Order of two Bloch levels at k = (0, 0, 1/2) in a triclinic lattice with space group P1̄

A particle in the infinite continuum has H = −∇² + V, with

V = −0.4 C₁ + 0.3 C₂ − 0.2 C₃
C₁ = cos y
C₂ = cos(x − y)
C₃ = cos(y − z)

The coordinates are the phases bᵢ·r of the cell's reciprocal basis, so ∇² = ∂x² + 0.5∂x∂y + 0.25∂x∂z + 1.25∂y² + 0.75∂y∂z + 1.5∂z², with energies in units of ħ²b₁²/2m. Reciprocal vectors G = (h, j, l) have integer entries, and |G|² = h² + 0.5hj + 0.25hl + 1.25j² + 0.75jl + 1.5l².

At Bloch vector k = (0, 0, 1/2), sector A is even under (x, y, z) → (−x, −y, −z). Sector B is odd under (−x, −y, −z). Bound their lowest levels, E_A and E_B, and Δ = E_B − E_A.

Bounds are rounded outwards (lower ones down, upper ones up). Percentages, and bounds on Δ for this V, come from the printed numbers.

Term by term, V ≥ v = −(0.4×1 + 0.3×1 + 0.2×1) = −0.9.

Sector A has symmetrized waves of kinetic energy 0.375, 1.25, 1.25, …, of which ten are needed.

function | kinetic energy t | mean square
f₁ = cos(z/2) | 0.375 | 1/2
f₂ = cos(x − z/2) | 1.25 | 1/2
f₃ = cos(y − z/2) | 1.25 | 1/2
f₄ = cos(x − y + z/2) | 1.875 | 1/2
f₅ = cos(y + z/2) | 2 | 1/2
f₆ = cos(x − y − z/2) | 2.375 | 1/2
f₇ = cos(y − 3z/2) | 3.5 | 1/2
f₈ = cos(2y − z/2) | 4.625 | 1/2
f₉ = cos(x − 2y + z/2) | 4.75 | 1/2
f₁₀ = cos(2y − 3z/2) | 6.125 | 1/2

C₁f₁ = (1/2) f₃ + (1/2) f₅
C₂f₁ = (1/2) f₄ + (1/2) f₆
C₃f₁ = (1/2) f₃ + (1/2) f₇
Vf₁ = −0.3 f₃ + 0.15 f₄ − 0.2 f₅ + 0.15 f₆ − 0.1 f₇
C₁f₃ = (1/2) f₁ + (1/2) f₈
C₂f₃ = (1/2) f₂ + (1/2) f₉
C₃f₃ = (1/2) f₁ + (1/2) f₁₀
Vf₃ = −0.3 f₁ + 0.15 f₂ − 0.2 f₈ + 0.15 f₉ − 0.1 f₁₀

So f₁ has energy θ = 0.375, and squared couplings (after normalization) w₃ = 0.3² = 0.09, w₄ = 0.15² = 0.0225, w₅ = 0.2² = 0.04, w₆ = 0.15² = 0.0225 and w₇ = 0.1² = 0.01. Orthogonal to f₁ and f₃, H ≥ t + v ≥ 1.25 − 0.9 = 0.35. So E = 0.182 is a lower bound if the Schur complement of H − E on f₁ and f₃ is nonnegative. Each other function lowers that by at most the product of its couplings over t + v − E, which leaves 1/2 × [[a, b], [b, c]], with
a = 0.193 − 0.0225/0.793 − 0.04/0.918 − 0.0225/1.293 − 0.01/2.418 ≥ 0.0995
c = 1.068 − 0.0225/0.168 − 0.04/3.543 − 0.0225/3.668 − 0.01/5.043 ≥ 0.9146
b = −0.3
As a > 0 and ac ≥ b², E_A ≥ 0.182. From above, f₁ + u f₃ has energy (0.375 − 0.6 u + 1.25 u²)/(1 + u²), and u = 0.31 gives E_A ≤ 0.283.

Sector B starts at t = 0.375, 1.25, 1.25, …, of which eleven are needed.

function | t | mean square
g₁ = sin(z/2) | 0.375 | 1/2
g₂ = sin(y − z/2) | 1.25 | 1/2
g₃ = sin(x + z/2) | 1.5 | 1/2
g₄ = sin(x − y + z/2) | 1.875 | 1/2
g₅ = sin(y + z/2) | 2 | 1/2
g₆ = sin(x − y − z/2) | 2.375 | 1/2
g₇ = sin(3z/2) | 3.375 | 1/2
g₈ = sin(y − 3z/2) | 3.5 | 1/2
g₉ = sin(2y − z/2) | 4.625 | 1/2
g₁₀ = sin(x − 2y − z/2) | 6 | 1/2
g₁₁ = sin(2y + z/2) | 6.125 | 1/2

C₁g₁ = −(1/2) g₂ + (1/2) g₅
C₂g₁ = (1/2) g₄ − (1/2) g₆
C₃g₁ = (1/2) g₂ − (1/2) g₈
Vg₁ = 0.1 g₂ + 0.15 g₄ − 0.2 g₅ − 0.15 g₆ + 0.1 g₈
C₁g₅ = (1/2) g₁ + (1/2) g₁₁
C₂g₅ = (1/2) g₃ − (1/2) g₁₀
C₃g₅ = (1/2) g₇ + (1/2) g₉
Vg₅ = −0.2 g₁ + 0.15 g₃ − 0.1 g₇ − 0.1 g₉ − 0.15 g₁₀ − 0.2 g₁₁

Here θ = 0.375, and w₂ = 0.1² = 0.01, w₄ = 0.15² = 0.0225, w₅ = 0.2² = 0.04, w₆ = 0.15² = 0.0225 and w₈ = 0.1² = 0.01. Keeping g₁ and g₅, with E = 0.221 below 1.25 − 0.9:
a = 0.154 − 0.01/0.129 − 0.0225/0.754 − 0.0225/1.254 − 0.01/2.379 ≥ 0.0244
c = 1.779 − 0.0225/0.379 − 0.01/2.254 − 0.01/3.504 − 0.0225/4.879 − 0.04/5.004 ≥ 1.6997
b = −0.2
As a > 0 and ac ≥ b², E_B ≥ 0.221. From above, g₁ + u g₅ has energy (0.375 − 0.4 u + 2 u²)/(1 + u²), and u = 0.12 gives E_B ≤ 0.351.

So far −0.062 ≤ Δ ≤ 0.169, which leaves the order open. Now let P project on a sector's n functions of least kinetic energy, listed above or not. Ritz's upper bound ignores the rest. Schur's lower bound keeps the couplings to them, but lowers V to −0.9 among them. Aronszajn's lowers W = V + 0.9 ≥ 0 to WP(PWP)⁻¹PW, and also bounds the second level, which Temple's inequality needs.

sector | n | Ritz (upper) | Schur | Aronszajn | Temple | (upper − best lower)/splitting | time
A | 1 | 0.38 | 0.02 | 0.08 | no bound | 367% | 6 ms
A | 3 | 0.280 | 0.187 | 0.198 | −0.024 | 100% | 5 ms
A | 7 | 0.2339 | 0.2265 | 0.2268 | 0.2080 | 8.7% | 5 ms
A | 18 | 0.2298 | 0.2277 | 0.2278 | 0.2203 | 2.4% | 5 ms
A | 40 | 0.2280935 | 0.2280840 | 0.2280842 | 0.2279898 | 0.011% | 7 ms
A | 88 | 0.22808492 | 0.22808486 | 0.22808486 | 0.22808400 | 7.3×10⁻⁵% | 31 ms
B | 1 | 0.38 | 0.20 | 0.22 | no bound | 196% | 4 ms
B | 3 | 0.364 | 0.262 | 0.271 | −0.040 | 114% | 4 ms
B | 7 | 0.3137 | 0.3086 | 0.3086 | 0.2956 | 6.2% | 4 ms
B | 18 | 0.31042 | 0.30967 | 0.30969 | 0.30594 | 0.89% | 4 ms
B | 40 | 0.3098030 | 0.3098006 | 0.3098007 | 0.3097728 | 0.0028% | 21 ms
B | 88 | 0.30980089 | 0.30980085 | 0.30980085 | 0.30980035 | 4.9×10⁻⁵% | 43 ms

Hence 0.08171593 ≤ Δ ≤ 0.08171603, and A is lower. Among all the levels at this k (uncertified), E_A is band 1 and E_B is band 2.

First-order perturbation theory gives Δ = 0, missing the splitting. Second order gives 0.375 − 0.09/0.875 − 0.0225/1.5 − 0.04/1.625 − 0.0225/2 − 0.01/3.125 ≈ 0.21808 for A, which is provably too low, by about 12% of |Δ|. For B it gives 0.375 − 0.01/0.875 − 0.0225/1.5 − 0.04/1.625 − 0.0225/2 − 0.01/3.125 ≈ 0.30951, which is provably too low, by about 0.36% of |Δ|.

By Hellmann–Feynman, ⟨C⟩ is a level's slope in that term's amplitude. Every term has mean 0 in f₁ and g₁. The means in the converged states are uncertified, and the last column is proved.

term | mean in state A | in state B | Δ without the term
C₁ | 0.39 | 0.23 | [−0.000001, 0.000001]
C₂ | −0.19 | −0.18 | [0.0798, 0.0799]
C₃ | 0.31 | −0.08 | [−0.000001, 0.000001]